Casimir bounds for Fe₈ as a sulfide-bridged cube

Sites 1, 7 are Fe²⁺ (s = 2); sites 2…6, 8 are Fe³⁺ (s = 5/2). H = Σ J Sᵢ·Sⱼ over 12 bonds (model values, cm⁻¹):
J = 250 on 1–2, 1–4, 1–5, 2–3, 2–6, 3–4, 3–7, 4–8, 5–6, 5–8, 6–7, 7–8
Bound E₀, the lowest of its 1,166,400 energies, by splitting H into solvable pieces.

Bounds, including those in the coupled state's steps, are rounded outwards (lower ones down, upper ones up). Gaps, the slack and its shares come from the printed numbers.

If H is a sum of pieces, E₀ is at least the sum of their lowest eigenvalues. S(A) sums the spins on the sites A, so S(A)² = Σ s(s+1) + 2Σ Sᵢ·Sⱼ. Two such spins of sizes a and b, coupled to c (written a ⊗ b → c), have S(A)·S(B) = [c(c+1) − a(a+1) − b(b+1)]/2. Images are under the 12 symmetries generated by (3 6)(4 5) and (1 7)(2 3)(4 6)(5 8).

Minimizing each bond, E₀ ≥ −6×250×2×(5/2 + 1) − 6×250×(5/2)×(5/2 + 1) = −23625. That would need S₂·S(1,3,6) = −7 − 2×8.75 = −24.5, below its minimum −20.

A star is a site with some of its neighbours. A linear program shares the couplings among stars:
  125 S₁·S(2,4,5) ≥ −125×2×(15/2 + 1) = −2125; likewise S₇·S(3,6,8)
  125 S₂·S(1,3,6) ≥ −125×(5/2)×(7 + 1) = −2500; likewise S₃·S(2,4,7), S₄·S(1,3,8), S₅·S(1,6,8), S₆·S(2,5,7) and S₈·S(4,5,7)
Pairs in several pieces get their full J: 2×125 = 250 on 1–2, 2–3 (and pairs equivalent by symmetry). So E₀ ≥ −2×2125 − 6×2500 = −19250. Bicliques such as S(1,3)·S(2,4) gain nothing.

Any state's mean energy bounds E₀ from above. A collinear state with 2, 4, 5, 7 down satisfies every bond and gives −6×1562.5 − 6×1250 = −16875. In a coupled state Sᵢ acts as gᵢS(A) (projection theorem), with g = 1 at first. Joining A to B adds the energy K times the product S(A)·S(B), where K = Σ J gᵢgⱼ over the bonds between them:
  Align S(2,4,5) to 15/2: g = 1/3.
  Align S(3,6,8) to 15/2: g = 1/3.
  S₁ with S(2,4,5), 2 ⊗ 15/2 → 11/2: product (35.75 − 6 − 63.75)/2 = −17, K = 3×250×(1/3) = 250, energy −4250; g scales by (6 − 17)/35.75 = −4/13 and 17/13.
  S(1,2,4,5) with S₇, 11/2 ⊗ 2 → 15/2: product (63.75 − 35.75 − 6)/2 = 11, K = 0, energy 0; g scales by (35.75 + 11)/63.75 = 11/15 and 4/15.
  S(1,2,4,5,7) with S(3,6,8), 15/2 ⊗ 15/2 → 0: product (0 − 63.75 − 63.75)/2 = −63.75, K = 6×250×(187/585)×(1/3) + 3×250×(4/15)×(1/3) = 26500/117, energy < −14439.
So E₀ ≤ −4250 − 14439 = −18689, with S = 0.

method | certified E₀ | relative gap to −18975
12 bonds | ≥ −23625 | 25%
+ 32 stars | ≥ −19250 | 1.4%
+ 6 bicliques | ≥ −19250 | 1.4%
+ mixtures of S(A)², S(B)², S(A)·S(B) (<0.1 s) | ≥ −19250 | 1.4%
SDP, ⟨O†O⟩ ≥ 0 for O linear in the spins (6 moments, <0.1 s) | ≥ −23994 | 26%
SDP, O quadratic (59 moments, <0.1 s) | ≥ −18993 | 0.095%
collinear | ≤ −16875 | 11%
coupled | ≤ −18689 | 1.5%
matrix-product state (80 multiplets kept, S = 0, 0.9 s) | ≤ −18975 | 0

Uncertified ⟨Sᵢ·Sⱼ⟩, averaged over images, in the matrix-product state (coupled state in brackets): −5.59 (−5.67) on 1–2, −7.06 (−6.79) on 2–3. The last split's slack, −18975 + 19250 = 275, divides among its pieces by how far their means in that state (from unrounded correlations) exceed their minima:
piece | mean | minimum | share with images
125 S₂·S(1,3,6) | −2463.5 | −2500 | 80%
125 S₁·S(2,4,5) | −2097.4 | −2125 | 20%